Raising a lower bound a few operators at a time: 6 electrons in 5 orbitals of triplet thioacetone

Triplet thioacetone (C₃H₆S, SMILES CC(C)=S, with its heavy atoms numbered from the left). Bond lengths in Å: C1–H6 1.09. We keep 6 electrons in 5 atom-centred combinations of ROHF/6-31G orbitals of the triplet, and freeze the other 34. They are 1 = sp(C1→H6), 2 = s(H6), 3 = p(S), 4 = pz(S), 5 = p(C2).

Let a_p and b_p remove an up and a down electron from orbital p, and E_pq = a_p†a_q + b_p†b_q. Then H = Σ h_pq E_pq + ½ Σ (pq|rs) (E_pq E_rs − δ_qr E_ps) is defined by these rounded integrals, with h_pq = h_qp and (pq|rs) = (qp|rs) = (rs|pq). Any others are set to zero. That can drop small repulsion integrals, apart from their mean field, which we add to h. With that and the rounding, this H is only a model of the active space. Energies are in millihartree.
h11 = −1796, h22 = −1521, h33 = −1807, h44 = −1820, h55 = −1705, h12 = −419, h13 = −6, h14 = −32, h15 = −51, h23 = 6, h24 = −2, h25 = 3, h35 = −96, h45 = 1
(11|11) = 784, (11|22) = 488, (11|33) = 175, (11|44) = 186, (11|55) = 294, (22|22) = 822, (22|33) = 137, (22|44) = 143, (22|55) = 229, (33|33) = 472, (33|44) = 418, (33|55) = 257, (44|44) = 470, (44|55) = 258, (55|55) = 563
(12|12) = 14, (34|34) = 26, (35|35) = 3
(11|13) = −3, (11|14) = −3, (11|15) = −6, (11|45) = −2, (22|12) = 25, (22|15) = −3, (22|24) = −2, (22|25) = −2, (33|12) = −3, (33|24) = 2, (33|35) = 5, (44|12) = −4, (44|14) = −2, (44|24) = 2, (44|35) = 4, (55|12) = −3, (55|14) = 3, (55|25) = 2

E₀ is the lowest energy of this finite-basis H for 6 electrons with total spin 1. ⟨H⟩ is linear in the moments γ_pq = ⟨E_pq⟩ and Γ(pq|rs) = ⟨E_pq E_rs⟩ − δ_qr γ_ps, the spin-free one- and two-electron reduced density matrices (RDMs). As H is real, we can take the state to be real, with γ_pq = γ_qp and Γ(pq|rs) = Γ(rs|pq) = Γ(qp|sr). Minimizing ⟨H⟩ over all values of the moments that meet a chosen set of necessary conditions is a semidefinite program, and gives a lower bound (the variational 2-RDM method, or bootstrap).

Our operators are the excitations E_pq, the triplet excitations M_pq = √6 b_p†a_q, the singlet pairs S_pq = b_q a_p + b_p a_q, the triplet pairs T_pq = √6 a_q a_p, the hole pairs S† and T†, and c_p = √2 a_p and c†. The square roots only clear fractions. Averaging a state over all directions of its spin leaves γ and Γ unchanged, so we always do so, for trial states too. Then γ and Γ determine the averages of our operators' products. Normal ordering gives
⟨S_pq†S_rs⟩ = Γ(pr|qs) + Γ(ps|qr)
⟨T_pq†T_rs⟩ = Γ(pr|qs) − Γ(ps|qr)
For holes, add 2δ_pq w_rs + 2δ_rs w_pq − δ_ps w_rq − δ_rq w_ps to each Γ(pq|rs), where w = δ − γ.

The N-representability conditions that we impose are:
- Sum rules, two for the number of electrons and one for the total spin: Σ γ_pp = 6, Σ_r Γ(pq|rr) = 5γ_pq and Σ Γ(pq|qp) = −10.
- Box bounds: 0 ≤ γ_pp ≤ 2, 0 ≤ Γ(pp|qq) ≤ 4, and any other γ is within ±1 and Γ within ±2.
- ⟨A†A⟩ ≥ 0 for each single operator A above.
- The square O†O has ⟨O†O⟩ ≥ 0 for every real combination O of the operators in a chosen basis, so that their moment matrix ⟨A†B⟩ is positive semidefinite. It has a block for each type of operator, and the constant 1 counts as type E. Complete blocks give the P (S, T), Q (S†, T†) and G (E, M) conditions.

This H is small enough to diagonalize, so we do that first. To make a trial state, we take the main kets of the exact lowest state, and optimize and round their amplitudes. This trial state, which we don't normalize, gives an upper bound. In its kets, pq creates the singlet pair a_p†b_q† + a_q†b_p†, pp creates a_p†b_p†, and a lone p creates a_p†.
ψ = 200|12 33 4 5⟩ + 192|11 33 4 5⟩ + 145|22 33 4 5⟩ + 64|12 55 3 4⟩ + 60|11 55 3 4⟩ + 47|22 55 3 4⟩ + 17|33 55 1 4⟩ + 17|33 55 2 4⟩ + 16|11 33 2 4⟩ − 12|22 33 1 4⟩ − 10|33 44 1 5⟩ − 10|33 44 2 5⟩ − 7|11 25 3 4⟩ − 7|11 33 2 5⟩ + 5|15 22 3 4⟩ + 5|22 33 1 5⟩ + 4|44 55 1 3⟩ + 4|44 55 2 3⟩ + 3|15 33 2 4⟩
Its energy is U ≈ −7165.124, and its correlation energy, counted from the determinant of its most occupied natural orbitals, is 14.6. The orbitals hold 1.11, 0.89, 1.91, 1.00 and 1.09 electrons. By the gap we mean U minus the lower bound, and by a gain or loss a rise or fall of the lower bound. We also solve with complete blocks beforehand, and use that bound and E₀ to judge our progress and decide when to stop.

We start from 51 operators, and add 2 by a quick search that, after each solve, takes the candidate with the highest estimated gain per operator. That gives this basis:
Complete blocks: E, M
Block S†: S33†, S44†
The bound is then −7171.48.

At each step we look for single operators or small groups that would rule out the current minimizer, and shortlist them, mainly by cheap estimates that use ψ. We try each candidate by solving again, and keep the one that raises the bound most per operator. Those that we show or work through are picked afterwards: the winner, and a sample that favours large gains and violations. Choices are made before rounding, and ties or very near ties are broken arbitrarily. Gains, losses and computed bounds follow from the rounded gaps, so a very small gain or loss shows as zero. Moments, matrix entries, weights and other diagnostics are each rounded from unrounded values, so they can disagree in the last digits, or show as zero when small. Numbers are computed in floating point unless they are called proved. Proved bounds are rounded outwards, and the windows between them come from the printed numbers, as do percentages. By the minimizer we mean the optimal moments, taken near their analytic centre if they aren't unique.

Step 1. The gap is 6.36. We try 22 candidates.
As a check, we then solve for each operator not yet in block S†, with these gains: S11† → 0.00; S12† → 0.00; S13† → 0.00; S14† → 0.08; S15† → 0.00; S22† → 0.00; S23† → 0.00; S24† → 0.19; S25† → 0.01; S34† → 0.00; S35† → 0.08; S45† → 0.00; S55† → 3.72.
The best of these is also the best of our candidates. We keep S55†, which puts a singlet pair into p(C2).

The dual solution is a certificate: it writes ⟨H⟩ as the bound plus nonnegative terms, such as weighted squares. A term's slack is its value in ψ, so the slacks add up to the gap and show where the bound, or ψ, falls short. In a tight certificate, an operator's square can therefore have a large weight only if the operator nearly annihilates ψ. A certificate's split into squares isn't unique, so squares that we quote in different places can come from different splits.

Step 2. The gap is 2.642. We try 22 candidates.
As a check, we then solve for each operator not yet in block S†, with these gains: S11† → 0.005; S12† → 0.001; S13† → 0.002; S14† → 0.082; S15† → 0.183; S22† → 0.006; S23† → 0.124; S24† → 0.165; S25† → 0.118; S34† → 0.006; S35† → 0.133; S45† → 0.002.
The best of these is also the best of our candidates. We keep S15†, which puts a singlet pair into sp(C1→H6) and p(C2). To see why S55† and S15† go together, note that S55†|11 33 2 4⟩ = −2 S15†|12 33 4 5⟩. These kets have amplitudes 16 and 200 in ψ, so they cancel in S55† + 0.16 S15†. Its square averages to 0.00007 in ψ, against 0.010 for S55† alone. The new certificate has S15† in the square of S33† + 0.72 S55† + 0.11 S15† + …, with weight 15.

If a square averages to −v at the minimizer, forcing it up to zero should raise the bound by about kv²/2, where k is its stiffness. A new operator often gains more than that, since it allows other squares too. One extra solve gives the stiffness of every square: 1/k = gᵀ(∇²Φ)⁻¹g, where g is the gradient of that average with respect to the independent moments, and Φ = −μ Σ log det is the interior-point solver's barrier, summed over the blocks and scalar inequalities, at the central path's point with μ = gap/200.

Step 3. The gap is 2.459. We try 22 candidates, and show 9.
Terms with most slack, taking at most one from each block: the square of E22 − 0.81 E15 − 0.71 E25 − 0.99 + … with weight 25 has 0.5; the square of M22 − 0.52 M21 + 0.48 M12 + 0.18 M11 + … with weight 65 has 0.17; the square of S44† + 0.11 S33† + … with weight 61 has 0.12.
(a) The minimizer has Γ(33|33) = 1.73 (1.82 in ψ) and γ35 = 0.309 (0.287 in ψ; coefficient −192 in ⟨H⟩, counting every term with this moment). For A = S33†, B = S35† and C = S55†,
⟨A†A⟩ = 4 − 4γ33 + 2Γ(33|33) = 0.02
⟨A†B⟩ = −2γ35 + 2Γ(33|35) = −0.028, ⟨B†B⟩ = 2 − γ33 − γ55 + Γ(33|55) + Γ(35|53) = 0.03
⟨A†C⟩ = 2Γ(35|35) = −0.027, ⟨B†C⟩ = −2γ35 + 2Γ(35|55) = −0.039, ⟨C†C⟩ = 4 − 4γ55 + 2Γ(55|55) = 0.05
So O = A + B + 0.8C has ⟨O†O⟩ = −0.080, against 0.0035 in ψ.
Adding S35† would give the enlarged matrix the lowest eigenvalue −0.032, whose eigenvector's square has stiffness 220, which suggests a gain of 0.11. It gains 0.129.
(b) The minimizer has γ44 = 1.07 (1.00 in ψ). For A = S44† and B = S24†,
⟨A†A⟩ = 4 − 4γ44 + 2Γ(44|44) = 0.0002
⟨A†B⟩ = −2γ24 + 2Γ(24|44) = 0.055, ⟨B†B⟩ = 2 − γ22 − γ44 + Γ(22|44) + Γ(24|42) = 0.50
So O = A − 0.1B has ⟨O†O⟩ = −0.0058, against 0.0013 in ψ.
Adding S24† would give eigenvalue −0.0060 and stiffness 4100, so we expect 0.074. It gains 0.174.
Gains from other candidates: S33, S35 and S55 → 0.033; S11† and S12† → 0.056; S13† → 0.037; S14† → 0.092; S34† → 0.012; S45† → 0.030; T12, T14 and T15 → 0.030.
We keep S24†, which puts a singlet pair into s(H6) and pz(S). Note that S44†|11 33 2 5⟩ = −2 S24†|11 33 4 5⟩. These kets have amplitudes −7 and 192 in ψ, so they cancel in S44† − 0.073 S24†. Its square averages to 0.00042 in ψ, against 0.0019 for S44† alone. The new certificate has S24† in the square of S44† − 0.06 S55† − 0.05 S24† + …, with weight 60.

Step 4. The gap is 2.285. We try 22 candidates, and show 10.
(a) The minimizer has Γ(12|55) = 1.041 (1.061 in ψ; coefficient −6 in ⟨H⟩) and Γ(11|55) = 1.189 (1.209 in ψ). For A = S15†, B = S25† and C = S55†,
⟨A†A⟩ = 2 − γ11 − γ55 + Γ(11|55) + Γ(15|51) = 0.4173
⟨A†B⟩ = −γ12 + Γ(12|55) + Γ(15|52) = −0.4502, ⟨B†B⟩ = 2 − γ22 − γ55 + Γ(22|55) + Γ(25|52) = 0.492
⟨A†C⟩ = −2γ15 + 2Γ(15|55) = −0.0706, ⟨B†C⟩ = −2γ25 + 2Γ(25|55) = 0.051, ⟨C†C⟩ = 4 − 4γ55 + 2Γ(55|55) = 0.049
So O = A + 0.9B + 0.5C has ⟨O†O⟩ = −0.0070, against 0.015 in ψ.
Adding S25† would give eigenvalue −0.0061 and stiffness 960, so we expect 0.018. It gains 0.022.
(b) The minimizer has γ44 = 1.07 (1.00 in ψ). For A = S45† and B = S24†,
⟨A†A⟩ = 2 − γ44 − γ55 + Γ(44|55) + Γ(45|54) = 0
⟨A†B⟩ = −γ25 + Γ(24|45) + Γ(25|44) = 0.042, ⟨B†B⟩ = 2 − γ22 − γ44 + Γ(22|44) + Γ(24|42) = 0.50
So O = A − 0.1B has ⟨O†O⟩ = −0.0034, against 0.0010 in ψ.
Adding S45† would give eigenvalue −0.0078 and stiffness 65, so we expect 0.002. It gains 0.109.
(c) The minimizer has Γ(33|33) = 1.73 (1.82 in ψ) and γ35 = 0.308 (0.287 in ψ; coefficient −192 in ⟨H⟩). For A = S33†, B = S35† and C = S55†,
⟨A†A⟩ = 4 − 4γ33 + 2Γ(33|33) = 0.021
⟨A†B⟩ = −2γ35 + 2Γ(33|35) = −0.024, ⟨B†B⟩ = 2 − γ33 − γ55 + Γ(33|55) + Γ(35|53) = 0.024
⟨A†C⟩ = 2Γ(35|35) = −0.028, ⟨B†C⟩ = −2γ35 + 2Γ(35|55) = −0.037, ⟨C†C⟩ = 4 − 4γ55 + 2Γ(55|55) = 0.05
So O = A + B + 0.8C has ⟨O†O⟩ = −0.075, against 0.0035 in ψ.
Adding S35† would give eigenvalue −0.030 and stiffness 240, so we expect 0.11. It gains 0.127.
Gains from other candidates: S33, S35 and S55 → 0.042; S11† and S12† → 0.067; S11†, S12† and S22† → 0.081; S11†, S12† and S45† → 0.210; S12† → 0.007; S23† → 0.022; T12, T14 and T15 → 0.022.
We keep S35†, which puts a singlet pair into p(S) and p(C2). The operator S35† + 0.3 S55† puts an electron into the combination of orbitals φ3 + 0.3φ5 (where φ_p is orbital p), which already holds 2.00 electrons. So its square averages to only 0.000075 in ψ, against 0.00048 for S35† alone. The new certificate has S35† in the square of S33† + 0.8 S55† + 0.4 S44† + 0.2 S35† + …, with weight 14.

Step 5. The gap is 2.158. We try 22 candidates, and show 14.
(a) The minimizer has γ44 = 1.06 (1.00 in ψ) and Γ(34|45) = −0.05 (0.00 in ψ; coefficient 0 in ⟨H⟩). For A = S34† and B = S45†,
⟨A†A⟩ = 2 − γ33 − γ44 + Γ(33|44) + Γ(34|43) = 0
⟨A†B⟩ = −γ35 + Γ(34|45) + Γ(35|44) = −0.046, ⟨B†B⟩ = 2 − γ44 − γ55 + Γ(44|55) + Γ(45|54) = 0
So O = A + B has ⟨O†O⟩ = −0.092, against 0.0036 in ψ.
Adding S34† and S45† would give eigenvalue −0.051 and stiffness 290, so we expect 0.38. They gain 0.481, and separately they gain 0.026 and 0.100.
(b) The minimizer has Γ(13|13) = −0.04 (0.00 in ψ; coefficient 0 in ⟨H⟩) and Γ(15|15) = −0.030 (0.004 in ψ; coefficient 0 in ⟨H⟩). For A = S11†, B = S33†, C = S55† and D = S12†,
⟨A†A⟩ = 4 − 4γ11 + 2Γ(11|11) = 0.60
⟨A†B⟩ = 2Γ(13|13) = −0.090, ⟨B†B⟩ = 4 − 4γ33 + 2Γ(33|33) = 0.02
⟨A†C⟩ = 2Γ(15|15) = −0.061, ⟨B†C⟩ = 2Γ(35|35) = −0.022, ⟨C†C⟩ = 4 − 4γ55 + 2Γ(55|55) = 0.04
⟨A†D⟩ = −2γ12 + 2Γ(11|12) = −0.833, ⟨B†D⟩ = 2Γ(13|23) = 0.086, ⟨C†D⟩ = 2Γ(15|25) = 0.006, ⟨D†D⟩ = 2 − γ11 − γ22 + Γ(11|22) + Γ(12|21) = 1.18
So O = A + 0.9B + 0.9C + 0.6D has ⟨O†O⟩ = −0.13, against 0.043 in ψ.
Adding S11† and S12† would give eigenvalue −0.060 and stiffness 57, so we expect 0.10. They gain 0.092, and separately they gain 0.054 and 0.022.
(c) The minimizer has γ44 = 1.06 (1.00 in ψ). For A = T34† and B = T45†,
⟨A†A⟩ = 6 − 3γ33 − 3γ44 + Γ(33|44) − Γ(34|43) = 0.164
⟨A†B⟩ = 3γ35 + Γ(34|45) − Γ(35|44) = 0.552, ⟨B†B⟩ = 6 − 3γ44 − 3γ55 + Γ(44|55) − Γ(45|54) = 1.72
So O = A − 0.3B has ⟨O†O⟩ = −0.012, against 0.0021 in ψ.
Adding T34† and T45† would give eigenvalue −0.012 and stiffness 2800, so we expect 0.20. They gain 0.138.
Gains from other candidates: S33, S35 and S55 → 0.108; S11†, S12† and S22† → 0.102; S11†, S12† and S45† → 0.220; S13† → 0.018; S14† → 0.097; S22† → 0.040; S23† → 0.028; S25† → 0.021; S45† → 0.100; T12, T14 and T15 → 0.037; T12, T14 and T25 → 0.038.
We keep S34† and S45†.

Step 6. The gap is 1.677. We try 22 candidates, and show 10.
Slack in each block or other part of the certificate, leaving out any that rounds to zero: E 1.45, M 0.20, S† 0.03.
(a) The minimizer has Γ(15|15) = −0.03 (0.00 in ψ; coefficient 0 in ⟨H⟩). For A = S55†, B = S11† and C = S12†,
⟨A†A⟩ = 4 − 4γ55 + 2Γ(55|55) = 0.02
⟨A†B⟩ = 2Γ(15|15) = −0.068, ⟨B†B⟩ = 4 − 4γ11 + 2Γ(11|11) = 0.60
⟨A†C⟩ = 2Γ(15|25) = 0.00, ⟨B†C⟩ = −2γ12 + 2Γ(11|12) = −0.83, ⟨C†C⟩ = 2 − γ11 − γ22 + Γ(11|22) + Γ(12|21) = 1.18
So O = A + 0.9B + 0.6C has ⟨O†O⟩ = −0.088, against 0.029 in ψ.
Adding S11† and S12† would give eigenvalue −0.074 and stiffness 51, so we expect 0.14. They gain 0.158, and separately they gain 0.068 and 0.017.
(b) The minimizer has Γ(25|55) = 0.019 (0.028 in ψ; coefficient 4 in ⟨H⟩) and γ15 = 0.089 (0.085 in ψ; coefficient −102 in ⟨H⟩). For A = S15†, B = S55† and C = S25†,
⟨A†A⟩ = 2 − γ11 − γ55 + Γ(11|55) + Γ(15|51) = 0.411
⟨A†B⟩ = −2γ15 + 2Γ(15|55) = −0.0618, ⟨B†B⟩ = 4 − 4γ55 + 2Γ(55|55) = 0.015
⟨A†C⟩ = −γ12 + Γ(12|55) + Γ(15|52) = −0.4442, ⟨B†C⟩ = −2γ25 + 2Γ(25|55) = 0.0537, ⟨C†C⟩ = 2 − γ22 − γ55 + Γ(22|55) + Γ(25|52) = 0.487
So O = A + B + 0.8C has ⟨O†O⟩ = −0.011, against 0.011 in ψ.
Adding S25† would give eigenvalue −0.0062 and stiffness 850, so we expect 0.016. It gains 0.030.
Gains from other candidates: S12, S22 and S55 → 0.044; S11† → 0.068; S12† → 0.017; S12† and S22† → 0.147; S13† → 0.016; T12, T14 and T25 → 0.036; T14†, T34† and T45† → 0.069; T34† and T45† → 0.018.
We keep S11† and S12†. The operator S12† + 1.1 S11† puts an electron into the bonding combination of s(H6) and sp(C1→H6), φ2 + 1.1φ1, which already holds 1.98 electrons. So its square averages to only 0.056 in ψ, against 1.2 for S12† alone. The new certificate has S12† in the square of S11† + 0.69 S12† + 0.65 S45† + 0.5 S55† + …, with weight 1.8.

With 8 operators added, the bound is −7166.643 and the gap is 1.519. We stop here, because little is left to gain in this way.

To judge what completing one block would gain, we can add up kv²/2 over the negative eigenvectors that it would have at the last minimizer:
block | lowest eigenvalue | Σ kv²/2 | gain
S | −0.027 | 0.083 | 0.156
S† | −0.026 | 0.038 | 0.167
T | −0.0036 | 0.067 | 0.063
T† | −0.0067 | 0.024 | 0.084
Completing every block, which gives all of P, Q and G, would leave a gap of 1.236. Adding the T1 and T2 conditions as well, ⟨O†O + OO†⟩ ≥ 0 for every cubic O, would leave 0.137.

To see which of the first 5 choices still matter, we take each out of the final basis in turn:
operators | gain when added | loss if removed now
S55† | 3.72 | 3.59
S15† | 0.183 | 0.216
S24† | 0.174 | 0.198
S35† | 0.127 | 0.451
S34†, S45† | 0.481 | 0.547

Call an orbital full if it holds over 1.5 electrons in ψ, empty if under 0.5, and otherwise half-full. This is what the bound loses when a whole class of operators is taken out of the basis, leaving aside the constant and any linear operators:
block | takes electrons from | puts them into | operators | loss
E | half-full | half-full | 16 | 270.9
E | full | half-full | 4 | 34.7
E | half-full | full | 4 | 5.07
E | full | full | 1 | 0.000
M | half-full | half-full | 16 | 18.22
M | full | half-full | 4 | 0.217
M | half-full | full | 4 | 0.098
M | full | full | 1 | 0.253
S† | – | half-full, half-full | 7 | 10.92
S† | – | full, full | 1 | 3.40
S† | – | full, half-full | 2 | 0.556

A cheaper search takes the candidate with the highest score per operator at each step, without trying the others. Let −v be the lowest eigenvalue that the candidate's block would have at the minimizer, and s the average in ψ of that eigenvector's square. To offset the factors √6, we divide the violations in blocks M, T and T† by 3 before comparing them. From the same start, each score picks up to 8 operators, and stops sooner if it finds no candidate that fits. These are its picks, and the gap after each:
By the violation v: S55† → 2.642; S35† → 2.509; S23† → 2.359; S34† and S45† → 1.905; S11† and S12† → 1.782; S13† → 1.745.
By the relative violation v/(v + s): S35† → 6.28; S55† → 2.509; S23† → 2.359; S34† → 2.341; S45† → 1.905; S13† → 1.878; S15† → 1.844; S14† → 1.671.
By their product v²/(v + s): S55† → 2.642; S35† → 2.509; S23† → 2.359; S34† and S45† → 1.905; S12† and S22† → 1.759; S13† → 1.733.
By the estimate kv²/2, capped at gap × v/(v + s): S55† → 2.642; S15† → 2.459; S35† → 2.330; S34† and S45† → 1.867; S12† and S22† → 1.714; S14† → 1.566.
The search above left 1.519 after 8 operators.

The sum-of-squares certificate for the conditions that we chose, rounded to rational numbers and verified in exact arithmetic, proves E₀ ≥ −7166.644. These are some of its main squares:
weight | operator | slack
694 | E22 + 0.45 E11 + 0.24 E12 − 1.35 + … | 0.13
316 | E11 − 0.48 E12 + 0.35 E21 − 0.94 + … | 0.08
142 | E55 − 0.35 E53 + 0.28 E35 − 0.69 + … | 0.10
90 | M22 − 0.53 M21 + 0.49 M12 + 0.16 M11 + … | 0.12
31 | M11 − 0.81 M12 + 0.45 M21 − 0.16 M33 + … | 0.04
16 | E42 − 0.88 E41 − 0.38 E33 + 0.68 + … | 0.26
The sum E11 + E22 counts the electrons in sp(C1→H6) and s(H6) together, and that number fluctuates much less than its parts: its variance is 0.0093 in ψ, against 0.40 for E22 alone.

With the trial state, we have proved −7166.644 ≤ E₀ ≤ −7165.124, a window of 1.520, or 10% of ψ's correlation energy. Our earlier diagonalization gave E₀ ≈ −7165.248, so the lower bound is off by 1.396 and the upper by 0.124.